A four-state model of the dipole moment μ_z of thiophenolate, bounded by hand

Thiophenolate, C₆H₅S⁻, is the planar ring C(S)–CH–CH–CH–CH–CH, numbered 1 to 6 in that order, with S7 on C1. The ring atoms lie on a circle in the yz plane, with z pointing from its centre to C1 and numbers increasing from +z towards +y, and outside bonds are radial. Its bonds, and their symmetric copies, are C1–C2 = 1.43, C2–C3 = 1.39, C3–C4 = 1.40, C1–S7 = 1.74 and C–H = 1.09 Å. Take the Coulomb Hamiltonian Ĥ of 8 π electrons (50 more are frozen) in 7 orbitals: π₁² π₂² π₃² π₄² of Hartree–Fock (RHF) in cc-pVDZ, and the 3 virtual π combinations closest to the STO-3G space. A is the dipole moment μ_z, Σqz over all charges q, about the centre of nuclear charge (in D).

Keep only the RHF determinant Φ and the normalized parts π₃² → π₅² of ĤΦ, π₄ → π₆ of AΦ and π₂ π₃ → π₅ π₆ of ĤΦ. In that order, rounding defines a finite model. With rows separated by semicolons, the energy above Φ's, in 0.01 Eh, is
H = [0, 8, 0, 7; 8, 69, 0, 0; 0, 0, 32, −3; 7, 0, −3, 81],
and A = −6.458 + 0.1B, with
B = [0, 0, 62, 0; 0, −5, 0, 0; 62, 0, 82, 0; 0, 0, 0, 26].
Enclose ⟨B⟩ in the lowest eigenvector ψ of H, whose eigenvalue is E₀. Bounds are rounded outwards.

The bounds on s² and 2sΔ, and the second proof's energy U, are rounded up before they are used. Widths and the percentage come from the printed numbers.

Without its first row and column, H has Gershgorin discs that start at 69, 32 − 3 = 29 and 81 − 3 = 78. By interlacing, its second eigenvalue is at least β = 29. The discs of B give −62 ≤ B ≤ 144. A trial vector with mean energy U and variance σ² is within an angle of ψ whose sine s obeys s² ≤ σ²/(σ² + (β − U)²). If B has mean b and variance Δ² in it, splitting ψ along and across it gives b − 2sΔ − s²(b + 62) ≤ ⟨B⟩ ≤ b + 2sΔ + s²(144 − b).

Φ itself has U = b = 0, σ² = 8² + 7² = 113 and Δ² = 62² = 3844. So s² ≤ 113/(113 + 29²) ≈ 0.119, 2sΔ ≤ 42.8, and ⟨B⟩ lies in [−51, 60].

First-order perturbation theory gives (1, −8/69, 0/32, −7/81), and 20 times that rounds to v = (20, −2, 0, −2). Then v·v = 408, Hv = (−30, 22, 6, −22) and Bv = (0, 10, 1240, −52), so U = −600/408 ≈ −1.47059, σ² = 1904/408 − U² ≈ 2.5040, b = 84/408 ≈ 0.206 and Δ² = 1540404/408 − b² ≈ 3775. So s² ≤ 2.5040/(2.5040 + 30.471²) ≈ 0.00269, 2sΔ ≤ 6.38, and ⟨B⟩ lies in [−7, 7].

Correcting each entry but the first by its residual over H_ii − U gives (20, −2 − 19.1/70.5, −6/33.5, −2 + 24.9/82.5), and 5 times that rounds to v = (100, −11, −1, −8). Then v·v = 10186, Hv = (−144, 41, −8, 55) and Bv = (−62, 55, 6118, −208), so U = −15283/10186 ≈ −1.500393, σ² = 25506/10186 − U² ≈ 0.25285, b = −11259/10186 ≈ −1.105 and Δ² = 37480057/10186 − b² ≈ 3678. So s² ≤ 0.25285/(0.25285 + 30.5²) ≈ 0.000272, 2sΔ ≤ 2.01, and ⟨B⟩ lies in [−3.2, 1.0].

A second proof needs no gap. If H + λB − L is positive, its mean in ψ gives λ⟨B⟩ ≥ L − E₀ ≥ L − U, with U = −1.5003 from the last v. Each L is just under the lowest eigenvalue of H + λB, found numerically, at the best of 12 round λ of each sign. For λ = 0.005 and L = −1.5104 that matrix is [1.5104, 8, 0.31, 7; 8, 70.4854, 0, 0; 0.31, 0, 33.9204, −3; 7, 0, −3, 82.6404]. Eliminating from the last row up, exactly but shown rounded, leaves [0.91747, 8, 0.56411; 8, 70.4854, 0; 0.56411, 0, 33.81149], then [0.90806, 8; 8, 70.4854], and finally 0.90806 − 8²/70.4854 ≈ 7×10⁻⁵. All pivots are positive, so ⟨B⟩ ≥ (−1.5104 + 1.5003)/0.005 = −2.02.

For λ = −0.005 and L = −1.5025 that matrix is [1.5025, 8, −0.31, 7; 8, 70.5275, 0, 0; −0.31, 0, 33.0925, −3; 7, 0, −3, 82.3725]. Eliminating from the last row up, exactly but shown rounded, leaves [0.90764, 8, −0.05506; 8, 70.5275, 0; −0.05506, 0, 32.98324], then [0.90755, 8; 8, 70.5275], and finally 0.90755 − 8²/70.5275 ≈ 0.0001. All pivots are positive, so ⟨B⟩ ≤ (−1.5025 + 1.5003)/(−0.005) = 0.44.

The second proof's interval is 1.7 times narrower than the first proof's best. Together they put ⟨B⟩ in [−2.02, 0.44], and this model's ⟨A⟩ in [−6.66, −6.414] D. Diagonalization (uncertified) gives E₀ = −1.5036, a second eigenvalue of 31.8 against β = 29, and ⟨B⟩ = −0.800, of whose size the width is 308%. With all ¹A₁ states of these orbitals, ⟨A⟩ would be −6.69; the bounds cover neither the truncation nor the rounding.